Ground-state bootstrap of a triangle of quartic oscillators with a tail

On the whole of ℝ⁴, with ħ = 1, H = ½(p_x² + p_y² + p_z² + p_w²) + V and
  V = (x⁴ + y⁴ + z⁴ + w⁴) + [(x² − y²)² + (x² − z²)² + (y² − z²)² + (z² − w²)²] − x².
Bound the ground energy E₀ on both sides.

Bounds, including derived ones, are rounded outwards (lower ones down, upper ones up). Widths, growth factors and percentages come from the printed numbers, and keep two significant digits.

Expanded, V = 3x⁴ − 2x²y² − 2x²z² + 3y⁴ − 2y²z² + 4z⁴ − 2z²w² + 2w⁴ − x². The ground state is invariant under w → −w, z → −z, y → −y and x → −x. The partial derivatives of V are
  V_x = 12x³ − 4xy² − 4xz² − 2x
  V_y = −4x²y + 12y³ − 4yz²
  V_z = −4x²z − 4y²z + 16z³ − 4zw²
  V_w = −4z²w + 8w³
Stationarity, ⟨[H, O]⟩ = 0, gives
  O = xp_x: ⟨p_x²⟩ = 12⟨x⁴⟩ − 4⟨x²y²⟩ − 4⟨x²z²⟩ − 2⟨x²⟩
  O = yp_y: ⟨p_y²⟩ = −4⟨x²y²⟩ + 12⟨y⁴⟩ − 4⟨y²z²⟩
  O = zp_z: ⟨p_z²⟩ = −4⟨x²z²⟩ − 4⟨y²z²⟩ + 16⟨z⁴⟩ − 4⟨z²w²⟩
  O = wp_w: ⟨p_w²⟩ = −4⟨z²w²⟩ + 8⟨w⁴⟩
So E₀ = ⟨ε⟩, with ε = 9x⁴ − 6x²y² − 6x²z² + 9y⁴ − 6y²z² + 12z⁴ − 6z²w² + 6w⁴ − 2x².

Every state has ⟨O†O⟩ ≥ 0, and the ground state also has ⟨O†[H, O]⟩ ≥ 0, as O cannot lower its energy. For O = ∂_x + W, with a polynomial W, these are ⟨P⟩ ≥ 0 and ⟨N⟩ ≥ 0, where
  P = xV_x + W² − W_x, N = ½V_xx − 2WV_x + 0.5|∇W|², and likewise in the other variables.

From below:
  O = ∂_x + 0.9x: P₁ = 12x⁴ − 4x²y² − 4x²z² − 1.19x² − 0.9
  O = ∂_y + 1.2y: P₂ = −4x²y² + 12y⁴ − 4y²z² + 1.44y² − 1.2
  O = ∂_z + 1.2z: P₃ = −4x²z² − 4y²z² + 16z⁴ − 4z²w² + 1.44z² − 1.2
  O = ∂_w + 1.2w: P₄ = −4z²w² + 8w⁴ + 1.44w² − 1.2
  ε − 0.5P₁ − 0.5P₂ − 0.5P₃ − 0.5P₄ = 3x⁴ − 2x²y² − 2x²z² + 3y⁴ − 2y²z² + 4z⁴ − 2z²w² + 2w⁴ − 1.405x² − 0.72y² − 0.72z² − 0.72w² + 2.25
This equals 1.36 + vᵀGv, where the positive pivots of G's Gaussian elimination show that it is a sum of squares:
  v = (w², z², y², x², 1), G = [2, −1, 0, 0, −0.36; −1, 4, −1, −1, −0.36; 0, −1, 3, −1, −0.36; 0, −1, −1, 3, −0.7025; −0.36, −0.36, −0.36, −0.7025, 0.89], pivots ≈ 2.0, 3.5, 2.7, 2.1, 0.069
Hence E₀ ≥ 1.36.

From above:
  O = ∂_x + 5x: N₅ = −120x⁴ + 40x²y² + 40x²z² + 38x² − 2y² − 2z² + 11.5
  O = ∂_y + 4.8y: N₆ = 38.4x²y² − 115.2y⁴ + 38.4y²z² − 2x² + 18y² − 2z² + 11.52
  O = ∂_z + 5.5z: N₇ = 44x²z² + 44y²z² − 176z⁴ + 44z²w² − 2x² − 2y² + 24z² − 2w² + 15.125
  O = ∂_w + 3.8w: N₈ = 30.4z²w² − 60.8w⁴ − 2z² + 12w² + 7.22
  −ε − 0.091N₅ − 0.1N₆ − 0.088N₇ − 0.13N₈ = 1.92x⁴ − 1.48x²y² − 1.512x²z² + 2.52y⁴ − 1.712y²z² + 3.488z⁴ − 1.824z²w² + 1.904w⁴ − 1.082x² − 1.442y² − 1.47z² − 1.384w² − 4.4681
This equals −6.8 + vᵀGv:
  v = (w², z², y², x², 1), G = [1.904, −0.912, 0, 0, −0.692; −0.912, 3.488, −0.856, −0.756, −0.735; 0, −0.856, 2.52, −0.74, −0.721; 0, −0.756, −0.74, 1.92, −0.541; −0.692, −0.735, −0.721, −0.541, 2.3319], pivots ≈ 1.9, 3.1, 2.3, 1.3, 0.12
Hence E₀ ≤ 6.8.

Give weight 1 to x, y, z and w and weight 2 to each momentum. Both conditions, for all O up to a total weight, and stationarity, for products of two such O, form a semidefinite program in the moments. Its least and greatest ⟨H⟩ bound E₀, and its duals are checked exactly. The width between the bounds is relative to the zero-point energy, E₀ − min V ≈ 3.36.

constraints | free moments | lower | upper | width | seconds
⟨V⟩ with position moments only | 14 | −0.1188 | none | — | 0.05
weight 2, without ⟨O†[H, O]⟩ ≥ 0 | 14 | 1.43 | none | — | 0.08
weight 2 (19 operators) | 14 | 1.43 | 6.69 | 1.6 | 0.1
weight 3 (55 operators) | 40 | 3.207 | 3.56 | 0.11 | 0.3
weight 4 (140 operators) | 93 | 3.23659 | 3.2485 | 0.0035 | 2
weight 5 (316 operators) | 205 | 3.237095 | 3.237196 | 3.0×10⁻⁵ | 24

Trial states give E₀ ≤ 3.249 (Hartree product) and E₀ ≤ 3.237113 (20 oscillator states a variable). The bootstrap's upper bound passes the first at weight 4.

With constraints left out at weight 4, each bound's distance from the opposite end of the best interval, [3.237095, 3.237113], grows by the factor in brackets:

restriction | lower | upper
momenta appear in no product | 3.188 (×94) | 6.69 (×300)
no product of two momenta | 3.2345 (×5.0) | 3.254 (×1.5)
⟨O†[H, O]⟩ ≥ 0 only to weight 3, stationarity kept | 3.207 (×58) | 3.56 (×28)
no O of weight 4 acts on y | 3.2287 (×16) | 3.36 (×11)
no O of weight 4 acts on w | 3.2317 (×10) | 3.307 (×6.1)

The same constraints bound other means. The further columns are uncertified.

mean of | certified at weight 4 | a loose optimum at weight 2, without ⟨O†[H, O]⟩ ≥ 0 | Hartree product state
x² | [0.2554, 0.2599] | 0.5272 | 0.26
y² | [0.2239, 0.2263] | 0.43 | 0.22
z² | [0.2110, 0.2137] | 0.43 | 0.21
w² | [0.2436, 0.2452] | 0.40 | 0.24
x²y² | [0.0607, 0.0631] | 0.23 | 0.057
z²w² | [0.0541, 0.0556] | 0.17 | 0.051
y²w² | [0.0545, 0.0561] | 0.17 | 0.055
x⁴ | [0.1684, 0.1712] | 0.2780 | 0.17
p_x² | [1.0390, 1.0491] | 0.47 | 1.04

The loose optimum has ⟨x⁴⟩/⟨x²⟩² = 1.00, as if |x| took a single value, while the true ratio is in [2.49, 2.63]. A Gaussian with variances 0.23, 0.21, 0.19 and 0.23 gives E₀ ≤ 3.383, above the best upper bound by 4.3% of the zero-point energy. The harmonic approximation min V + ½Σω, with min V ≈ −0.119 and ω ≈ 0.77, 1.21, 1.97, 2.54, gives 3.126, which is provably too low.